Grand potential of free fermions on the bilayer Lieb lattice at T = 1/4

The infinite bilayer Lieb lattice has sites A to F in each cell (r₁,r₂). The bonds are A–B, A–C, A–C(−1,0), A–E, A–E(0,−1), B–D, B–D(−1,0), B–F, B–F(0,−1), C–D, E–F and their translates, where a bare letter means cell 0. Spinless fermions hop with the one-particle matrix h, whose elements are −1 on every bond, at zero chemical potential. With Boltzmann's constant 1, bound W = −T ln 2 − Ω, where Ω is the grand potential per site.

Bounds are rounded outwards (lower ones down, upper ones up), and the gaps between them come from the printed numbers.

Over h's eigenvalues ε, Ω = ⟨ε⟩/2 − T⟨ln 2cosh(ε/2T)⟩. So W is the mean of g(x) = (1/4) ln cosh(2√x) over the spectrum of x = h². As a sum of T ln(1 + x/ν²) over Matsubara frequencies ν, g has derivatives of alternating sign. The absolute entries of h map the site weights (3, 3, 2, 2, 2, 2) to (11, 11, 8, 8, 8, 8), at most 4 times as much, so x ≤ 16.

Summing the squares in a row of hᵏ gives the diagonal of h²ᵏ.
At A and B, h²: 5×1² = 5; h⁴: 5² + 4×2² + 4×1² = 45; h⁶: 13² + 4×8² + 4×3² + 12×1² = 473; h⁸: 45² + 4×24² + 4×14² + 12×4² + 4×2² + 4×1² = 5325.
At C, D, E and F, h²: 3×1² = 3; h⁴: 3² + 2×2² + 6×1² = 23; h⁶: 2×8² + 7² + 6×3² + 6×1² = 237; h⁸: 2×24² + 23² + 6×12² + 6×4² + 2×2² + 14×1² = 2663.

For k = 0, 1, …, the moments mₖ = ⟨xᵏ⟩ begin 1, 11/3, 91/3, 947/3, 10651/3, 125251/3, 1521667/3, 18964859/3. The means of (16 − x)xᵏ begin 37/3, 85/3, 509/3, 4501/3, 15055, 160783.

A Gauss, Radau or Lobatto rule replaces the spectrum by a few weighted nodes with the same moments up to order K, fixing none, one or both ends of x's range as nodes. The others are the roots of a polynomial that is orthogonal under the weight which vanishes at those ends. The rule integrates a Hermite interpolant of g, whose remainder has one sign, so rules with a node at 0 give lower bounds and the others upper bounds.
K = 1: Lobatto gives (37/48) g(0) + (11/48) g(16), so W ≥ 0.418.
   Gauss gives g(11/3), so W ≤ 0.785.
K = 2: Radau gives (152/273) g(0) + (121/273) g(91/11), so W ≥ 0.560.
   Radau gives 0.9001 g(85/37) + (152/1521) g(16) ≈ 0.527 + 0.183, so W ≤ 0.710.
K = 3: Lobatto gives 0.4751 g(0) + 0.4726 g(509/85) + (89/1702) g(16) ≈ 0 + 0.4964 + 0.0955, so W ≥ 0.591.
   Gauss, from the roots of 19x² − 230x + 267, gives 0.7510 g(1.301) + 0.2490 g(10.80) ≈ 0.3001 + 0.3660, so W ≤ 0.667.
K = 4: Radau, from the roots of 89x² − 1291x + 3018, gives (164/503) g(0) + 0.47823 g(2.929) + 0.19573 g(11.58) ≈ 0 + 0.3265 + 0.2991, so W ≥ 0.625.
   Radau, from the roots of 1451x² − 15409x + 15438, gives 0.7124 g(1.120) + 0.26656 g(9.4996) + 0.02103 g(16) ≈ 0.2561 + 0.3646 + 0.0384, so W ≤ 0.660.
K = 5: Lobatto, from the roots of 249x² − 3121x + 5504, gives 0.2464 g(0) + 0.5132 g(2.123) + 0.2271 g(10.41) + 0.01331 g(16) ≈ 0 + 0.285 + 0.327 + 0.024, so W ≥ 0.636.
   Gauss, from the roots of 1107x³ − 22861x² + 119894x − 95604, gives 0.6665 g(0.9675) + 0.21406 g(7.085) + 0.11947 g(12.60) ≈ 0.216 + 0.248 + 0.191, so W ≤ 0.655.
K = 6: Radau, from the roots of 95604x³ − 2202765x² + 13667755x − 16002314, gives 0.1578 g(0) + 0.5543 g(1.517) + 0.2021 g(8.414) + 0.08583 g(13.11) ≈ 0 + 0.2463 + 0.2581 + 0.1405, so W ≥ 0.6449.
   Radau, from the roots of 504556x³ − 9178419x² + 41463781x − 30367910, gives 0.64109 g(0.9045) + 0.18783 g(5.786) + 0.16387 g(11.50) + 0.0072147 g(16) ≈ 0.19729 + 0.19336 + 0.24946 + 0.01318, so W ≤ 0.6533.

Gaps are relative to the last row's midpoint, W ≈ 0.650, and some odd K are skipped.
K | W ≥ | W ≤ | gap/W
6 | 0.6449 | 0.6533 | 1.3%
7 | 0.6468 | 0.6518 | 0.77%
8 | 0.6484 | 0.6513 | 0.45%
10 | 0.6494 | 0.6505 | 0.17%
12 | 0.64965 | 0.65004 | 0.060%
14 | 0.64973 | 0.64988 | 0.023%
16 | 0.649774 | 0.649828 | 0.0083%
18 | 0.649792 | 0.649814 | 0.0034%
20 | 0.6497993 | 0.6498077 | 0.0013%
These rules and 20 exact moments took 0.3 s. The high-temperature series begins 11/6 − 91/9 + 15152/135 − 1448536/945 ≈ −1429, with growing terms. At K = 8, knowing only x ≤ 32 gives W ≤ 0.6516, and having no ceiling W ≤ 0.6518, which multiply the gap by 1.1 and 1.2.

The derivatives of ½√x tanh(√x/2T) and of √x alternate too. At K = 20, the first gives the energy −0.800289 ≤ ⟨H − μN⟩ ≤ −0.800218 per site, hence for the entropy s = (⟨H − μN⟩ − Ω)/T, 0.09118 ≤ s ≤ 0.09151. The second gives −0.8156 ≤ Ω ≤ −0.8127 at T = 0.